A sum of squares for the transverse-field Ising model on an infinite chain of period two

Each site has a spin ½ with Pauli matrices X, Y, Z, and a string is a product of these. H is the sum of h over all shifts of the site numbers by multiples of 2. Enclose the ground-state energy per cell, e₀, for
  h = −3Z₁Z₂ − 3Z₂Z₃ − 4X₁ − 4X₂

Bounds are rounded outwards (lower ones down, upper ones up). Unless stated otherwise, percentages come from the rounded numbers as printed.

Giving each term its own lowest eigenvalue, e₀ ≥ −14. The aim is to write the energy as a constant plus squares A†A, whose means cannot be negative. H is unchanged by shifts. Average the ground state over them, and write ≃ between operators that then have equal means. In A†A, two strings with real coefficients leave a cross term only if they commute, and a relative factor i reverses that. Take
  A₁ = 9 + Z₁Z₂ − 4Z₂Z₃ − 8X₃ − 4iY₃Z₄
    A₁†A₁ = 178 + 18Z₁Z₂ − 72Z₂Z₃ − 144X₃ − 8Z₁Z₃ − 16Z₁Z₂X₃ + 32Z₂X₃Z₄ − 64Z₃Z₄ ≃ 178 − 46Z₁Z₂ − 72Z₂Z₃ − 144X₁ − 8Z₁Z₃ − 16Z₁Z₂X₃ + 32Z₂X₃Z₄
  A₂ = 12 − 4Z₃Z₄ − 3Z₄Z₅ − 8X₄ − 2X₅ + 2iZ₁Y₂ − 4iY₂Z₃ + 4iZ₂Y₃
    A₂†A₂ = 273 − 96Z₃Z₄ − 72Z₄Z₅ − 192X₄ − 48X₅ + 24Z₃Z₅ + 16Z₃Z₄X₅ − 32Z₂X₃Z₄ + 32X₄X₅ − 16Z₁Z₃ − 32X₂X₃ ≃ 273 − 96Z₁Z₂ − 72Z₂Z₃ − 192X₂ − 48X₁ + 8Z₁Z₃ + 16Z₁Z₂X₃ − 32Z₂X₃Z₄
Let W = A₁†A₁ + A₂†A₂, and compare it with the energy term by term:
operator | coefficient in W | in 48h
Z₁Z₂ | −46 − 96 = −142 | −144
Z₂Z₃ | −72 − 72 = −144 | −144
X₁ | −144 − 48 = −192 | −192
X₂ | −192 | −192
Z₁Z₃ | −8 + 8 = 0 | 0
Z₁Z₂X₃ | −16 + 16 = 0 | 0
Z₂X₃Z₄ | 32 − 32 = 0 | 0
1 | 178 + 273 = 451 | 0
So 48h ≃ W − 451 − 2Z₁Z₂. As ⟨W⟩ ≥ 0 and no string's mean exceeds 1 in size, e₀ ≥ (−451 − 2)/48 = −151/16 = −9.4375.

For an upper bound, start from the state with X₁ = X₂ = 1, repeated every two sites. With c = cos θ and s = sin θ, U = exp(iθG/2) has U†PU = cP + i·sPG if P anticommutes with G. Apply U, with all its repeats, in turn for
  G = Y₁Z₂, c₁ = 12/13, s₁ = 5/13
  G = Y₂Z₃, c₂ = 24/25, s₂ = 7/25
Only products of the fixed strings have nonzero means in the starting state, so ⟨Z₁Z₂⟩ = s₁c₂ = 24/65, ⟨Z₂Z₃⟩ = c₁s₂ = 84/325, ⟨X₁⟩ = ⟨X₂⟩ = c₁c₂ = 288/325. This gives ⟨h⟩ = −3·(24/65) − 3·(84/325) − 4·(288/325) − 4·(288/325) = −2916/325 ≤ −8.9723.

Hence −9.4375 ≤ e₀ ≤ −8.9723, a gap of 5.2% of the trial energy's depth below the spectrum's mean (at 0). A ring of 12 sites gives −9.174 (uncertified). Of the unrounded lower bound's slack in that ring, in shares rounded to add up, the squares in turn hold 36%, 55%, and the leftover terms 9%.